Bottom of the lowest band, from local energies, in a simple cubic lattice with space group P4̄3n

A particle in the infinite continuum has H = −∇² + V, where

V = 0.8 C₁ − 2 C₂
C₁ = cos 2x cos y − cos 2x cos z + cyclic
C₂ = sin 2x sin y sin z + cyclic

Lengths are in units of a/2π and energies of (2πħ/a)²/2m, for a cube of side a. Reciprocal vectors G = (h, j, l) have integer entries, and |G|² = h² + j² + l². Bound the least energy E₀, which is measured from V's mean. “+ cyclic” adds the two images, under x → y → z → x, of all the terms before it in its sum.

Bounds are rounded outwards (lower ones down, upper ones up). Percentages come from the printed numbers.

Term by term V ≥ −(0.8×6 + 2×3) = −10.8, and subdividing the cell proves V ≥ v = −3.9. To improve on E₀ ≥ −3.9, write H = (∇ + ∇S)†·(∇ + ∇S) + ε, with S real and periodic. Here ε = V + ∇²S − |∇S|² is the local energy of exp(−S). The first term is nonnegative and annihilates exp(−S), so min ε ≤ E₀ ≤ max ε (Barta).

Build S from C₁ and C₂. Each symmetrized wave C below has −∇²C = tC, so its coefficient in ∇Cᵢ·∇Cⱼ is that in CᵢCⱼ times (tᵢ + tⱼ − t)/2.

wave | t | size at most
C₁ | 5 | 6
C₂ | 6 | 3
C₃ = cos(x + y) + cos(x − y) + cyclic | 2 | 6
C₄ = cos 2x + cos 2y + cos 2z | 4 | 3
C₅ = cos 2x cos y cos z + cyclic | 6 | 3
C₆ = cos(2x + 2y) + cos(2x − 2y) + cyclic | 8 | 6
C₇ = cos 3x cos y + cos 3x cos z + cyclic | 10 | 6
C₈ = cos 2x cos 2y cos 2z | 12 | 1
C₉ = cos 3x cos 2y cos z + cos 3x cos y cos 2z + cyclic | 14 | 6
C₁₀ = cos 4x + cos 4y + cos 4z | 16 | 3
C₁₁ = cos 4x cos y cos z + cyclic | 18 | 3
C₁₂ = cos(3x + 3y) + cos(3x − 3y) + cyclic | 18 | 6
C₁₃ = cos 4x cos 2y + cos 4x cos 2z + cyclic | 20 | 6
C₁₄ = sin 4x sin 2y sin z − sin 4x sin y sin 2z + cyclic | 21 | 6
C₁₅ = cos 3x cos 3y cos 2z + cyclic | 22 | 3
C₁₆ = cos 4x cos 2y cos 2z + cyclic | 24 | 3

C₁² = 3/2 − (3/4) C₃ + (1/2) C₄ + 2 C₅ − (1/2) C₆ − (1/2) C₇ − 3 C₈ + C₉ + (1/2) C₁₀ − C₁₁ − (1/4) C₁₂ + (1/4) C₁₃, so |∇C₁|² = 15/2 − 3 C₃ + (3/2) C₄ + 4 C₅ − (1/2) C₆ + 3 C₈ − 2 C₉ − (3/2) C₁₀ + 4 C₁₁ + C₁₂ − (5/4) C₁₃
C₁C₂ = (1/4) C₁₄, so ∇C₁·∇C₂ = −(5/4) C₁₄
C₂² = 3/8 + (1/8) C₃ − (1/4) C₄ − (1/4) C₅ + (1/16) C₆ − (1/4) C₇ + (1/4) C₉ − (1/8) C₁₀ + (1/8) C₁₂ + (1/8) C₁₃ − (1/4) C₁₅ − (1/8) C₁₆, so |∇C₂|² = 9/4 + (5/8) C₃ − C₄ − (3/4) C₅ + (1/8) C₆ − (1/4) C₇ − (1/4) C₉ + (1/4) C₁₀ − (3/8) C₁₂ − (1/2) C₁₃ + (5/4) C₁₅ + (3/4) C₁₆

For S = s₁C₁ + s₂C₂, ε has mean −7.5 s₁² − 2.25 s₂², and its terms include C₁ times 0.8 − 5 s₁ and C₂ times −2 − 6 s₂.

The coefficients 0.16 and −1/3 would make ∇²S cancel V. Tuned for a term-by-term estimate, S = 0.16 C₁ − 0.33 C₂ gives
ε = −0.437025 − 0.02 C₂ + 0.0087375 C₃ + 0.0705 C₄ − 0.020725 C₅ − 0.0008125 C₆ + 0.027225 C₇ − 0.0768 C₈ + 0.078425 C₉ + 0.011175 C₁₀ − 0.1024 C₁₁ + 0.0152375 C₁₂ + 0.08645 C₁₃ − 0.132 C₁₄ − 0.136125 C₁₅ − 0.081675 C₁₆.
The waves add up to at most 3.4980 in size, so E₀ ≥ −3.936, which is no better than v.

Tuned for the true minimum, S = 0.12 C₁ − 0.27 C₂ gives
ε = −0.272025 + 0.2 C₁ − 0.38 C₂ − 0.0023625 C₃ + 0.0513 C₄ − 0.002925 C₅ − 0.0019125 C₆ + 0.018225 C₇ − 0.0432 C₈ + 0.047025 C₉ + 0.003375 C₁₀ − 0.0576 C₁₁ + 0.0129375 C₁₂ + 0.05445 C₁₃ − 0.081 C₁₄ − 0.091125 C₁₅ − 0.054675 C₁₆.
Subdivision proves −1.025 ≤ ε ≤ 0.81 everywhere.

Since min ε is concave in S, it can be maximized numerically, and then proved by subdivision. The listed waves join S in order of their terms' sizes in the last ε above. The shortfall is measured from the upper end of −0.4296 ≤ E₀ ≤ −0.4295, which Ritz's method and a Schur complement give in 577 fully symmetric functions (the ground state is positive, so it has that symmetry).

waves in S | rounded coefficients of C₁, C₂ | E₀ ≥ | relative shortfall | time
C₁ and C₂ | 0.13, −0.27 | −1.024 | 138% | 0.2 s
+ C₁₃, C₁₄ | 0.14, −0.30 | −0.723 | 68% | 0.6 s
+ C₉, C₁₁, C₁₅ | 0.14, −0.31 | −0.619 | 44% | 0.7 s
+ C₄, C₇, C₈, C₁₂, C₁₆ | 0.15, −0.32 | −0.512 | 19% | 0.7 s
+ C₃, C₅, C₆, C₁₀ | 0.15, −0.32 | −0.498 | 16% | 0.9 s

Add one wave to C₁ and C₂ and optimize again, for six of the 14 others. C₁₃ with a rounded coefficient of 0.0045 gives E₀ ≥ −0.772 (removing 42% of the shortfall), C₁₅ with 0.0032 gives −1.007 (2.9%) and C₁₆ with −0.0041 gives −0.818 (35%). C₉, C₁₁ and C₁₄ each remove little or nothing.

Second-order perturbation theory gives −0.8²×(3/2)/5 − 2²×(3/8)/6 ≈ −0.4420, which is provably too low, by about 2.9% of |E₀|.